The anatomy of a DQG certificate for singlet SbCl, (8e, 6o)

The bond length is set to 2.36 Å. H is the Coulomb Hamiltonian of 8 electrons in the 6 natural orbitals of a ¹A₁ CASSCF/def2-TZVP (core potential on Sb) solution, with 16 inner orbitals (9 a₁, 1 a₂, 3 b₁, 3 b₂) kept full. This finite model is defined by its integrals in double precision, and its lower bounds say nothing about the continuum.

Orbitals (C2v labels; main atomic weights):
1 (b₁), 2 (b₂): Cl 3pπ
3 (a₁): σ; Cl 3p 72%, Sb 5p 24%
4 (b₁), 5 (b₂): Sb 5pπ
6 (a₁): σ*; Sb 5p 56%, Cl 3p 21%, non-valence 15%

The determinant Φ with occupations |222200⟩ lies at −698.7544 hartree. E is H's lowest singlet eigenvalue, in millihartree (mEh) from there, and −E will be called the correlation energy. Which spin and symmetry blocks of the D, Q and G conditions carry the lower bound, and which squares hold its slack?

Energy bounds are rounded outwards (lower ones down, upper ones up). The gaps and percentages that follow come from the printed numbers, except the channels' shares in Φ and Ψ, which are rounded to add up to 100%.

⟨H⟩ is linear in the one- and two-electron density matrices (the moments), so its minimum under conditions that every state obeys is a lower bound, here certified in interval arithmetic. The minimizing moments are called the optimum. With annihilators a, occupations n = a†a and their total N, ⟨B†B⟩ ≥ 0 for any linear combination B of monomials aa (D), a†a† (Q) or a†a (G). For aaa (T1) or a†aa (T2), the three-electron terms cancel in ⟨B†B + BB†⟩ ≥ 0. T2′ is ⟨B†B + CC†⟩ ≥ 0, where C is of type a†aa and B adds single annihilators to it. The moments are spin-invariant, and obey the sum rules ⟨X(N − 8)⟩ = ⟨XS_z⟩ = 0 for X = 1 or a†a. So the 8 electrons form 10 singlet and 18 triplet pairs, and the 4 holes 3 and 3. The singlet operators are P(p,q) = (a_p↑a_q↓ + a_q↑a_p↓)/√2, P(p,p) = a_p↑a_p↓ and C(p,q) = (a†_p↑a_q↑ + a†_p↓a_q↓)/√2, and the triplets are represented by R(p,q) = a_p↑a_q↑ and M(p,q) = a†_p↑a_q↓. Each condition thus splits into a singlet and a triplet channel, which are matrices with a row for each operator.

Full CI (33 ¹A₁ functions) gives a state Ψ with the leading weights |222200⟩ 0.491, |222020⟩ 0.491, |220202⟩ 0.0052, |220022⟩ 0.0052, |211211⟩ 0.0035, |121121⟩ 0.0035 and occupations 1.995, 1.995, 1.972, 1.005, 1.005, 0.029. With such a weight, Φ may lie well above the Hartree–Fock determinant, which would make relative gaps look smaller. Ψ proves E ≤ −39.1906 and is numerically exact, so a lower bound's gap to that is its own slack. DQG gives E ≥ −39.495 in 0.04 s, a gap of 0.3044 mEh, or 0.78% of the correlation energy.

The multipliers found write H − L = Σ w B†B, with L the bound and w ≥ 0 in mEh, up to the sum rules and the spin average. So in Φ the squares add up to −L = 39.495 mEh. These are the largest, with the leading terms of each normalized B (all such details are uncertified).
block | terms of B that annihilate Φ | its other terms | w | ⟨B†B⟩ in Φ | product
Q singlet A₁ | 0.63 P†(4,4) + 0.27 P†(3,6) + 0.24 P†(1,4) + … | 0.63 P†(5,5) | 44.9 | 0.40 | 18.0
G singlet A₁ | 0.84 C(3,6) + 0.25 C(1,4) − 0.25 C(2,5) + … | 0.25 C(4,4) + 0.11 C(6,3) − 0.09 C(1,1) − 0.09 C(2,2) − 0.08 C(5,2) + … | 672 | 0.017 | 11.4
D singlet A₁ | 0.95 P(6,6) + 0.17 P(3,6) + 0.16 P(5,5) | 0.16 P(4,4) + 0.10 P(3,3) + … | 78.8 | 0.037 | 2.92
Q singlet A₁ | 0.96 P†(3,3) − 0.16 P†(1,1) − 0.16 P†(2,2) + … | 0.10 P†(6,6) + 0.03 P†(5,5) | 181 | 0.010 | 1.81
That is 86% of the sum.

In Ψ they add up to the gap, and the bound would be exact if every B annihilated Ψ. These are the largest there.
block | terms of B that annihilate Φ | its other terms | w | ⟨B†B⟩ in Ψ | product
G singlet A₁ | 0.84 C(3,6) + 0.25 C(1,4) − 0.25 C(2,5) + … | 0.25 C(4,4) + 0.11 C(6,3) − 0.09 C(1,1) − 0.09 C(2,2) − 0.08 C(5,2) + … | 672 | 0.00016 | 0.108
Q singlet A₁ | 0.69 P†(1,1) − 0.69 P†(2,2) − 0.16 P†(1,4) + … | −0.02 P†(5,5) | 282 | 0.000093 | 0.0262
D singlet A₁ | 0.95 P(6,6) + 0.17 P(3,6) + 0.16 P(5,5) | 0.16 P(4,4) + 0.10 P(3,3) + … | 78.8 | 0.00031 | 0.0244
Q singlet A₁ | 0.96 P†(3,3) − 0.16 P†(1,1) − 0.16 P†(2,2) + … | 0.10 P†(6,6) + 0.03 P†(5,5) | 181 | 0.000079 | 0.0143
That is 57% of the sum.

Each channel's share of those two sums, over all its squares before rounding, and the bound without it:
channel | rows | in Φ | in Ψ | E ≥ without it | factor on the gap
D singlet | 21 | 7% | 8% | −40.966 | ×5.83
D triplet | 15 | < 1% | < 1% | −39.495 | ×1.00
Q singlet | 21 | 55% | 25% | −45.49 | ×20.7
Q triplet | 15 | < 1% | 21% | −41.30 | ×6.93
G singlet | 36 | 31% | 41% | −71.9 | ×107
G triplet | 36 | 7% | 5% | −39.721 | ×1.74

Without the G singlet, the optimum violates G, for example on orbitals 1 [Cl 3pπ], 3 [σ], 4 [Sb 5pπ] and 6 [σ*]. Take B₁ = a†₆↓a₃↓, B₂ = a†₄↑a₁↑ and B₃ = a†₃↑a₆↑.
rounded mean of | Ψ | optimum
B₁†B₁ = n₃↓(1−n₆↓) = n₃↓ − n₃↓n₆↓ | 0.985 | 0.961
B₂†B₂ = n₁↑(1−n₄↑) = n₁↑ − n₁↑n₄↑ | 0.498 | 0.468
B₃†B₃ = (1−n₃↑)n₆↑ = n₆↑ − n₃↑n₆↑ | 0.014 | 0.038
B₁†B₂ = a†₃↓a₆↓a†₄↑a₁↑ = −a†₃↓a†₄↑a₆↓a₁↑ | 0.003 | 0.002
B₁†B₃ = a†₃↓a₆↓a†₃↑a₆↑ = a†₃↑a†₃↓a₆↓a₆↑ | −0.100 | −0.192
B₂†B₃ = a†₁↑a₄↑a†₃↑a₆↑ = a†₁↑a†₃↑a₆↑a₄↑ | −0.019 | −0.094
For B = B₁ + B₂ + 4B₃, the last column gives ⟨B†B⟩ = 0.961 + 0.468 + 16×0.038 + 2×0.002 − 8×0.192 − 8×0.094 = −0.247, against 0.761 in Ψ.

Without the Q singlet, the optimum violates Q, for example on orbitals 3 [σ] and 4, 5 [Sb 5pπ]. Take B₁ = a†₅↑a†₅↓, B₂ = a†₄↑a†₄↓ and B₃ = a†₃↑a†₃↓.
rounded mean of | Ψ | optimum
B₁†B₁ = (1−n₅↑)(1−n₅↓) = 1 − n₅↑ − n₅↓ + n₅↑n₅↓ | 0.496 | 0.466
B₂†B₂ = (1−n₄↑)(1−n₄↓) = 1 − n₄↑ − n₄↓ + n₄↑n₄↓ | 0.496 | 0.466
B₃†B₃ = (1−n₃↑)(1−n₃↓) = 1 − n₃↑ − n₃↓ + n₃↑n₃↓ | 0.011 | 0.006
B₁†B₂ = a₅↓a₅↑a†₄↑a†₄↓ = a†₄↑a†₄↓a₅↓a₅↑ | −0.496 | −0.479
B₁†B₃ = a₅↓a₅↑a†₃↑a†₃↓ = a†₃↑a†₃↓a₅↓a₅↑ | 0.000 | −0.060
B₂†B₃ = a₄↓a₄↑a†₃↑a†₃↓ = a†₃↑a†₃↓a₄↓a₄↑ | 0.000 | −0.060
For B = B₁ + B₂ + B₃, the last column gives ⟨B†B⟩ = 0.466 + 0.466 + 0.006 − 2×0.479 − 2×0.060 − 2×0.060 = −0.260, against 0.011 in Ψ.

Without the Q triplet, the optimum violates Q, for example on orbitals 1, 2 [Cl 3pπ] and 4, 5 [Sb 5pπ]. Take B₁ = a†₄↑a†₅↑ and B₂ = a†₁↑a†₂↑.
rounded mean of | Ψ | optimum
B₁†B₁ = (1−n₄↑)(1−n₅↑) = 1 − n₄↑ − n₅↑ + n₄↑n₅↑ | 0.000 | −0.001
B₂†B₂ = (1−n₁↑)(1−n₂↑) = 1 − n₁↑ − n₂↑ + n₁↑n₂↑ | 0.000 | −0.002
B₁†B₂ = a₅↑a₄↑a†₁↑a†₂↑ = a†₁↑a†₂↑a₅↑a₄↑ | 0.000 | 0.022
The last column's −0.002 for B₂ is already impossible, and the cross term makes it worse. For B = B₁ − B₂, ⟨B†B⟩ = −0.001 − 0.002 − 2×0.022 = −0.047, against 0.000 in Ψ.

Without the D singlet, the optimum violates D, for example on orbitals 4, 5 [Sb 5pπ] and 6 [σ*]. Take B₁ = a₄↓a₄↑, B₂ = a₅↓a₅↑ and B₃ = a₆↓a₆↑.
rounded mean of | Ψ | optimum
B₁†B₁ = n₄↑n₄↓ | 0.500 | 0.500
B₂†B₂ = n₅↑n₅↓ | 0.500 | 0.500
B₃†B₃ = n₆↑n₆↓ | 0.011 | 0.012
B₁†B₂ = a†₄↑a†₄↓a₅↓a₅↑ | −0.496 | −0.492
B₁†B₃ = a†₄↑a†₄↓a₆↓a₆↑ | 0.000 | −0.042
B₂†B₃ = a†₅↑a†₅↓a₆↓a₆↑ | 0.000 | −0.042
For B = B₁ + B₂ + B₃, the last column gives ⟨B†B⟩ = 0.500 + 0.500 + 0.012 − 2×0.492 − 2×0.042 − 2×0.042 = −0.140, against 0.019 in Ψ.

Without the G triplet, the optimum violates G, for example on orbitals 3 [σ] and 6 [σ*]. Take B₁ = a†₃↑a₃↓ and B₂ = a†₆↑a₆↓.
rounded mean of | Ψ | optimum
B₁†B₁ = (1−n₃↑)n₃↓ = n₃↓ − n₃↑n₃↓ | 0.0036 | 0.0029
B₂†B₂ = (1−n₆↑)n₆↓ = n₆↓ − n₆↑n₆↓ | 0.0036 | 0.0027
B₁†B₂ = a†₃↓a₃↑a†₆↑a₆↓ = a†₃↓a†₆↑a₆↓a₃↑ | −0.0035 | −0.0044
In the last column the cross term's size exceeds the Cauchy–Schwarz limit √(0.0029×0.0027) = 0.0028. For B = B₁ + B₂, ⟨B†B⟩ = 0.0029 + 0.0027 − 2×0.0044 = −0.0032, against 0.0002 in Ψ.

Dropping a single symmetry block of G gives these lower bounds, and factors on the gap.
symmetry | rows | singlet | triplet
A₁ | 12 | −71.9 (×107) | −39.615 (×1.39)
A₂ | 8 | −39.495 (×1.00) | −39.495 (×1.00)
B₁ | 8 | −39.650 (×1.51) | −39.548 (×1.17)
B₂ | 8 | −39.650 (×1.51) | −39.548 (×1.17)

Adding three-index channels to DQG, one at a time:
added | rows | E ≥ | gap closed | seconds
T1 doublet | 70 | −39.442 | 17% | 0.06
T1 quartet | 20 | −39.495 | 0% | 0.04
T2′ doublet | 222 | −39.2165 | 91% | 0.2
T2′ quartet | 90 | −39.3695 | 41% | 0.07
all four | 402 | −39.2143 | 92% | 0.3